Order of two Bloch levels at Γ in an orthorhombic lattice with space group Pbca

A particle in the infinite continuum has H = −∇² + V, with

V = 2 C₁ − 1.5 C₂ − 0.8 C₃
C₁ = cos x cos y cos z
C₂ = sin x sin 2z
C₃ = sin 2x sin y

The coordinates are the phases bᵢ·r of the cell's reciprocal basis, so ∇² = ∂x² + 1.5∂y² + 0.5∂z², with energies in units of ħ²b₁²/2m. Reciprocal vectors G = (h, j, l) have integer entries, and |G|² = h² + 1.5j² + 0.5l².

At Bloch vector k = (0, 0, 0), sector A is even under (x, y, z) → (−x + π, y + π, z) and (x + π, −y + π, −z), and odd under (−x, y + π, −z + π). Sector B is even under (−x + π, y + π, z) and (x + π, y, −z + π), and odd under (x, −y + π, z + π). Bound their lowest levels, E_A and E_B, and Δ = E_B − E_A.

Bounds are rounded outwards (lower ones down, upper ones up). Percentages and bounds on Δ come from the printed numbers.

Term by term V ≥ −(2×1 + 1.5×1 + 0.8×1) = −4.3, and subdividing the cell proves V ≥ v = −2.41.

Sector A has symmetrized waves of kinetic energy 0.5, 1.5, 2.5, …, of which twelve are needed.

function | kinetic energy t | mean square
f₁ = cos z | 0.5 | 1/2
f₂ = sin x sin z | 1.5 | 1/4
f₃ = cos x cos y | 2.5 | 1/4
f₄ = cos x sin y sin z | 3 | 1/8
f₅ = cos 2x cos z | 4.5 | 1/4
f₆ = cos x cos y cos 2z | 4.5 | 1/8
f₇ = cos 3z | 4.5 | 1/2
f₈ = sin x sin 3z | 5.5 | 1/4
f₉ = sin 2x sin y cos z | 6 | 1/8
f₁₀ = sin 2x cos y sin 2z | 7.5 | 1/8
f₁₁ = cos 2x cos 3z | 8.5 | 1/4
f₁₂ = cos 3x sin y sin z | 11 | 1/8

C₁f₁ = (1/2) f₃ + (1/2) f₆
C₂f₁ = (1/2) f₂ + (1/2) f₈
C₃f₁ = f₉
Vf₁ = −0.75 f₂ + f₃ + f₆ − 0.75 f₈ − 0.8 f₉
C₁f₂ = (1/4) f₁₀
C₂f₂ = (1/4) f₁ − (1/4) f₅ − (1/4) f₇ + (1/4) f₁₁
C₃f₂ = (1/2) f₄ − (1/2) f₁₂
Vf₂ = −0.375 f₁ − 0.4 f₄ + 0.375 f₅ + 0.375 f₇ + 0.5 f₁₀ − 0.375 f₁₁ + 0.4 f₁₂

So f₁ has energy θ = 0.5, and squared couplings (after normalization) w₂ = 0.75²/2 = 0.28125, w₃ = 1²/2 = 0.5, w₆ = 1²/4 = 0.25, w₈ = 0.75²/2 = 0.28125 and w₉ = 0.8²/4 = 0.16. Orthogonal to f₁ and f₂, H ≥ t + v ≥ 2.5 − 2.41 = 0.09. So E = −0.6 is a lower bound if the Schur complement of H − E on f₁ and f₂ is nonnegative. Each other function lowers that by at most the product of its couplings over t + v − E, which leaves 1/2 × [[a, b], [b, c]], with
a = 1.1 − 0.5/0.69 − 0.25/2.69 − 0.28125/3.69 − 0.16/4.19 ≥ 0.168
c = 1.05 − 0.04/1.19 − 0.2109375/2.69 − 0.0625/5.69 − 0.0703125/6.69 − 0.04/9.19 ≥ 0.912
b = −0.375
As a > 0 and ac ≥ b², E_A ≥ −0.6. From above, f₁ + u f₂ has energy (0.5 − 0.75 u + 0.75 u²)/(1 + 0.5 u²), and u = 0.61 gives E_A ≤ 0.28.

Sector B starts at t = 0.5, 1.5, 3, …, of which twelve are needed.

function | t | mean square
g₁ = sin z | 0.5 | 1/2
g₂ = sin x cos z | 1.5 | 1/4
g₃ = cos x sin y cos z | 3 | 1/8
g₄ = cos 2x sin z | 4.5 | 1/4
g₅ = cos x cos y sin 2z | 4.5 | 1/8
g₆ = sin 3z | 4.5 | 1/2
g₇ = sin 2x cos y | 5.5 | 1/4
g₈ = sin x cos 3z | 5.5 | 1/4
g₉ = sin 2x sin y sin z | 6 | 1/8
g₁₀ = sin 2x cos y cos 2z | 7.5 | 1/8
g₁₁ = cos 2x sin 3z | 8.5 | 1/4
g₁₂ = cos 3x sin y cos z | 11 | 1/8

C₁g₁ = (1/2) g₅
C₂g₁ = (1/2) g₂ − (1/2) g₈
C₃g₁ = g₉
Vg₁ = −0.75 g₂ + g₅ + 0.75 g₈ − 0.8 g₉
C₁g₂ = (1/4) g₇ + (1/4) g₁₀
C₂g₂ = (1/4) g₁ − (1/4) g₄ + (1/4) g₆ − (1/4) g₁₁
C₃g₂ = (1/2) g₃ − (1/2) g₁₂
Vg₂ = −0.375 g₁ − 0.4 g₃ + 0.375 g₄ − 0.375 g₆ + 0.5 g₇ + 0.5 g₁₀ + 0.375 g₁₁ + 0.4 g₁₂

Here θ = 0.5, and w₂ = 0.75²/2 = 0.28125, w₅ = 1²/4 = 0.25, w₈ = 0.75²/2 = 0.28125 and w₉ = 0.8²/4 = 0.16. Keeping g₁ and g₂, with E = −0.03 below 3 − 2.41:
a = 0.53 − 0.25/2.12 − 0.28125/3.12 − 0.16/3.62 ≥ 0.277
c = 0.765 − 0.04/0.62 − 0.2109375/2.12 − 0.125/3.12 − 0.0625/5.12 − 0.0703125/6.12 − 0.04/8.62 ≥ 0.532
b = −0.375
As a > 0 and ac ≥ b², E_B ≥ −0.03. From above, g₁ + u g₂ has energy (0.5 − 0.75 u + 0.75 u²)/(1 + 0.5 u²), and u = 0.61 gives E_B ≤ 0.28.

So far −0.31 ≤ Δ ≤ 0.88, which leaves the order open. Now let P project on a sector's n functions of least kinetic energy, listed above or not. Ritz's upper bound ignores the rest. Schur's lower bound keeps the couplings to them, but lowers V to −2.41 among them. Aronszajn's lowers W = V + 2.41 ≥ 0 to WP(PWP)⁻¹PW, and also bounds the second level, which Temple's inequality needs.

sector | n | Ritz (upper) | Schur | Aronszajn | Temple | (upper − best lower)/splitting | time
A | 1 | 0.50 | −1.17 | −1.00 | no bound | 965% | 5 ms
A | 3 | 0.10 | −0.16 | −0.13 | −1.48 | 148% | 4 ms
A | 7 | 0.04 | −0.10 | −0.09 | −0.35 | 84% | 5 ms
A | 16 | −0.0427 | −0.0484 | −0.0481 | −0.0788 | 3.5% | 6 ms
A | 39 | −0.04693 | −0.04722 | −0.04722 | −0.04993 | 0.19% | 10 ms
A | 88 | −0.0471807 | −0.0471829 | −0.0471829 | −0.0472204 | 0.0014% | 24 ms
B | 1 | 0.50 | −1.11 | −0.99 | no bound | 958% | 4 ms
B | 3 | 0.27 | −0.01 | 0.02 | −0.56 | 161% | 4 ms
B | 8 | 0.141 | 0.090 | 0.093 | −0.018 | 31% | 5 ms
B | 18 | 0.1122 | 0.1074 | 0.1076 | 0.0795 | 3.0% | 6 ms
B | 41 | 0.10848 | 0.10829 | 0.10830 | 0.10647 | 0.12% | 9 ms
B | 96 | 0.1083217 | 0.1083205 | 0.1083205 | 0.1082987 | 0.00077% | 24 ms

Hence 0.1555012 ≤ Δ ≤ 0.1555046, and A is lower. Among all the levels at this k (uncertified), E_A is band 2 and E_B is band 3.

First-order perturbation theory gives Δ = 0, missing the splitting. Second order gives 0.5 − 0.28125/1 − 0.5/2 − 0.25/4 − 0.28125/5 − 0.16/5.5 ≈ −0.179 for A, which is provably too low, by about 85% of |Δ|. For B it gives 0.5 − 0.28125/1 − 0.25/4 − 0.28125/5 − 0.16/5.5 ≈ 0.071, which is provably too low, by about 24% of |Δ|.

Against E_B ≈ 0.1083, at n = 8 the Ritz value, 0.1403, is 0.0320 too high and the Schur bound, 0.0903, is 0.0180 too low. The omitted part of the state has mean kinetic energy 6.6 and mean potential −0.3 (uncertified), where the bound assumes −2.41. Giving every omitted function the least of their kinetic energies, 6, makes the Schur bound 0.0812, which multiplies its error by 1.5. Using the floor −4.3 instead makes the Schur bound 0.0391, which multiplies its error by 3.8.